Contact wells on a ring

(a) A particle on a ring of length 6 has H = −d²/dx² − Σgᵢδ(x − xᵢ) (ħ²/2m = 1), with g = (−3/2, −1, 3/2, 3/2) at the points 0, 1, 2, 4. Enclose the lowest energy E₀.
(b) As in (a), with g = (−3/2, −1, 3/2, 3).

Bounds are rounded outwards (lower ones down, upper ones up). Gaps and percentages come from the rounded numbers as printed.

(a) At fixed values v on the wells, the least ∫(ψ′² + κ²ψ²) is κv·Mv. A stretch of length L adds coth κL to M's diagonal at both ends and −1/sinh κL between them. So E₀ ≥ −κ² exactly when κM − diag g ≥ 0, and as no off-diagonal entry is positive it is enough that κ(Mv)ᵢ ≥ gᵢvᵢ for one positive v. Rational e^κ makes M rational.

κ = ln(7/2) gives (coth, 1/sinh) = (53/45, 28/45) for L = 1 and (2417/2385, 392/2385) for L = 2. With v = (1, 1, 1, 1),
  (670/477) ln(7/2) ≥ −3/2, as (Mv)₁ = 1742/795 − 28/45 − 392/2385 = 670/477
  (10/9) ln(7/2) ≥ −1, as (Mv)₂ = −28/45 + 106/45 − 28/45 = 10/9
  (670/477) ln(7/2) ≥ 3/2, as (Mv)₃ = −28/45 + 1742/795 − 392/2385 = 670/477
  (90/53) ln(7/2) ≥ 3/2, as (Mv)₄ = −392/2385 − 392/2385 + 4834/2385 = 90/53
so E₀ ≥ −ln²(7/2) > −1.570.

κ = ln(5/2) gives (coth, 1/sinh) = (29/21, 20/21) for L = 1 and (641/609, 200/609) for L = 2. With v = (1, 1, 3, 3),
  (302/609) ln(5/2) ≥ −3/2, as (Mv)₁ = 494/203 − 20/21 − 200/203 = 302/609
  −(22/21) ln(5/2) ≥ −1, as (Mv)₂ = −20/21 + 58/21 − 20/7 = −22/21
  (3266/609) ln(5/2) ≥ 9/2, as (Mv)₃ = −20/21 + 1482/203 − 200/203 = 3266/609
  (3046/609) ln(5/2) ≥ 9/2, as (Mv)₄ = −200/609 − 200/203 + 1282/203 = 3046/609
so E₀ ≥ −ln²(5/2) > −0.840.

κ = ln(7/3) gives (coth, 1/sinh) = (29/20, 21/20) for L = 1 and (1241/1160, 441/1160) for L = 2. Then v = (1, 2, 6, 6) has Mv = (−2159/1160, −31/20, 1557/145, 2361/232), and κv·Mv = (−2159/1160 − 31/10 + 9342/145 + 7083/116) ln(7/3) < −3/2 − 4 + 54 + 54 = Σgv². So E₀ ≤ −ln²(7/3) < −0.717.

So −0.840 ≤ E₀ ≤ −0.717, a gap of 17% of |E₀|. Numerically (uncertified) E₀ ≈ −0.7276. On the same scale the lower bounds −1.570 and −0.840 miss it by 116% and 15%, and the upper by 1.5%.

(b) κ = ln 5 gives (coth, 1/sinh) = (13/12, 5/12) for L = 1 and (313/312, 25/312) for L = 2. With v = (1, 1, 1, 2),
  (157/104) ln 5 ≥ −3/2, as (Mv)₁ = 217/104 − 5/12 − 25/156 = 157/104
  (4/3) ln 5 ≥ −1, as (Mv)₂ = −5/12 + 13/6 − 5/12 = 4/3
  (157/104) ln 5 ≥ 3/2, as (Mv)₃ = −5/12 + 217/104 − 25/156 = 157/104
  (601/156) ln 5 ≥ 6, as (Mv)₄ = −25/312 − 25/312 + 313/78 = 601/156
so E₀ ≥ −ln²5 > −2.60.

κ = ln 4 gives (coth, 1/sinh) = (17/15, 8/15) for L = 1 and (257/255, 32/255) for L = 2. Then v = (0, 0, 0, 1) has Mv = (−32/255, 0, −32/255, 514/255), and κv·Mv = (514/255) ln 4 < 3 = Σgv². So E₀ ≤ −ln²4 < −1.92.

So −2.60 ≤ E₀ ≤ −1.92, a gap of 30% of |E₀|. Numerically (uncertified) E₀ ≈ −2.258. On the same scale the lower bound misses it by 15%, and the upper by 15%.